A moment hierarchy for spins 3/2 on a tetrakis hexahedron

All 14 sites have spin s = 3/2. H = Σ J Sᵢ·Sⱼ over 36 bonds:
J = 1 on the path 1–2–…–14, 1–4, 1–6, 1–7, 2–4, 2–7, 2–12, 2–13, 3–10, 3–12, 4–6, 4–10, 5–9, 5–10, 6–8, 6–9, 7–13, 7–14, 8–14, 9–11, 9–14, 10–12, 11–14, 12–14
It has 2.7×10⁸ states and 48 site symmetries. Enclose its ground-state energy E₀.

Bounds are rounded outwards (lower ones down, upper ones up). Gaps and percentages come from the printed bounds.

Luttinger–Tisza. As a matrix, J + diag(μ) ⪰ 0 for μ = 2 on {1,3,5,8,11,13} and 3 on {2,4,6,7,9,10,12,14}. Then H + ½Σ μSᵢ² is a sum of squares, and E₀ ≥ −½Σ μ s(s+1) = −½(6×2×3.75 + 8×3×3.75) ≥ −67.500. With s² instead, unentangled states have ⟨H⟩ ≥ −40.500.

Or split H into solvable pieces and their symmetry images, and add up the minima. S(A) sums the spins on the sites A:
  0.25 S(1,2,4)² ≥ 0.25×(1/2)×(3/2) = 0.1875 [24 images]
Pairs in several pieces get their full J: 2×0.5 = 1 on 1–2, 2–4 (and pairs equivalent by symmetry). Subtract the squares' s(s+1) terms, 18×3.75 = 67.5. So E₀ ≥ 24×0.1875 − 67.5 = −63. Luttinger–Tisza's optimum would make 0.25 S(1,2,4)² ≈ 0.00, below its minimum.

From above, couple spins of sizes a and b to c (a ⊗ b → c), step by step. In a coupled state Sᵢ acts as gᵢS(A) (projection theorem), with g = 1 at first. Joining A to B adds the energy K times the product S(A)·S(B), where K = Σ J gᵢgⱼ over the bonds between them:
  Align S(1,3,5,8,11,13) to 9: g = 1/6.
  Align S(2,6,10,14) to 6: g = 1/4.
  Align S(4,7,9,12) to 6: g = 1/4.
  S(2,6,10,14) with S(4,7,9,12), 6 ⊗ 6 → 6: product (42 − 42 − 42)/2 = −21, K = 12×1×(1/4)×(1/4) = 0.75, energy −15.75; g scales by 1/2 and 1/2.
  S(1,3,5,8,11,13) with S(2,4,6,7,9,10,12,14), 9 ⊗ 6 → 3: product (12 − 90 − 42)/2 = −60, K = 24×1×(1/8)×(1/6) = 0.5, energy −30.
So E₀ ≤ −15.75 − 30 = −45.75, with S = 3.

Matrix-product states of spin 2 keeping 10, 30, 100 and 300 multiplets (25 s) certify E₀ ≤ −46.051, −47.671, −48.221 and −48.290. From below, minimize ⟨H⟩ over moments that obey ⟨O†O⟩ ≥ 0 for O in a growing span of operators, and two commutator conditions that any ground state meets. Quadratics are Sᵢ·Sⱼ, Sᵢ×Sⱼ and the symmetric traceless tensors SᵢᵃSⱼᵇ (also with i = j). Gaps are relative to the best trial energy, −48.290:
  the identity and the 14 spins, which is Luttinger–Tisza with the best μ (7 moments, <0.1 s): E₀ ≥ −67.500, gap 40%
  + quadratics on the 36 bonds (76 moments, 0.1 s): E₀ ≥ −51.247, gap 6.1%
  + quadratics on 84 pairs within distance 2 (145 moments, 0.2 s): E₀ ≥ −49.487, gap 2.5%
  + quadratics on all 91 pairs (145 moments, 0.3 s): E₀ ≥ −49.340, gap 2.2%
  + ⟨[H, Sᵢ·Sⱼ×Sₖ]⟩ = 0 (145 moments, 0.2 s): E₀ ≥ −49.303, gap 2.1%
  + ⟨[O†, [H, O]]⟩ ≥ 0 (145 moments, 0.8 s): E₀ ≥ −49.179, gap 1.8%
  + Sᵢ(Sⱼ·Sₖ) and Sᵢ·Sⱼ×Sₖ on connected sites (1409 moments, 6 s): E₀ ≥ −48.566, gap 0.57%
So −3.4690 ≤ E₀/14 ≤ −3.4492. Entanglement gains at least −40.5 + 48.29 = 7.79, and the enclosure's width, 0.276, is 3.5% of that.

The quadratics gain 18.16 in reaching −49.340. That bound falls to −51.409 (11% of the gain lost) without Sᵢ·Sⱼ, falls to −61.293 (66% of the gain lost) without Sᵢ×Sⱼ and falls to −49.375 (under 1% of the gain lost) without the tensors.

Uncertified mean ⟨Sᵢ·Sⱼ⟩ in the last relaxation (trial state in brackets):
  distance 1: −1.45 (−1.55) on 24 pairs like 1–2, −1.14 (−0.92) on 12 pairs like 2–4
  distance 2: 2.05 (2.05) on 12 pairs like 1–3, −1.01 (−1.10) on 24 pairs like 1–9, 2.04 (2.03) on 12 pairs like 2–6
  distance 3: 1.85 (1.86) on 3 pairs like 1–11, −0.95 (−0.77) on 4 pairs like 2–9
The pieces' gap of 30% arises as the trial state's unrounded correlations give 0.25 S(1,2,4)² ≈ 0.80 against 0.1875.

With ⟨H⟩ at most the trial energy, quadratics and commutators certify that in any ground state ⟨Sᵢ·Sⱼ⟩, averaged over the 12 pairs like 2–4, is in [−1.76, −0.44], out of [−3.75, 2.25]. Likewise 2 ≤ S(S+1) ≤ 20.5, so the total spin is between 1 and 4.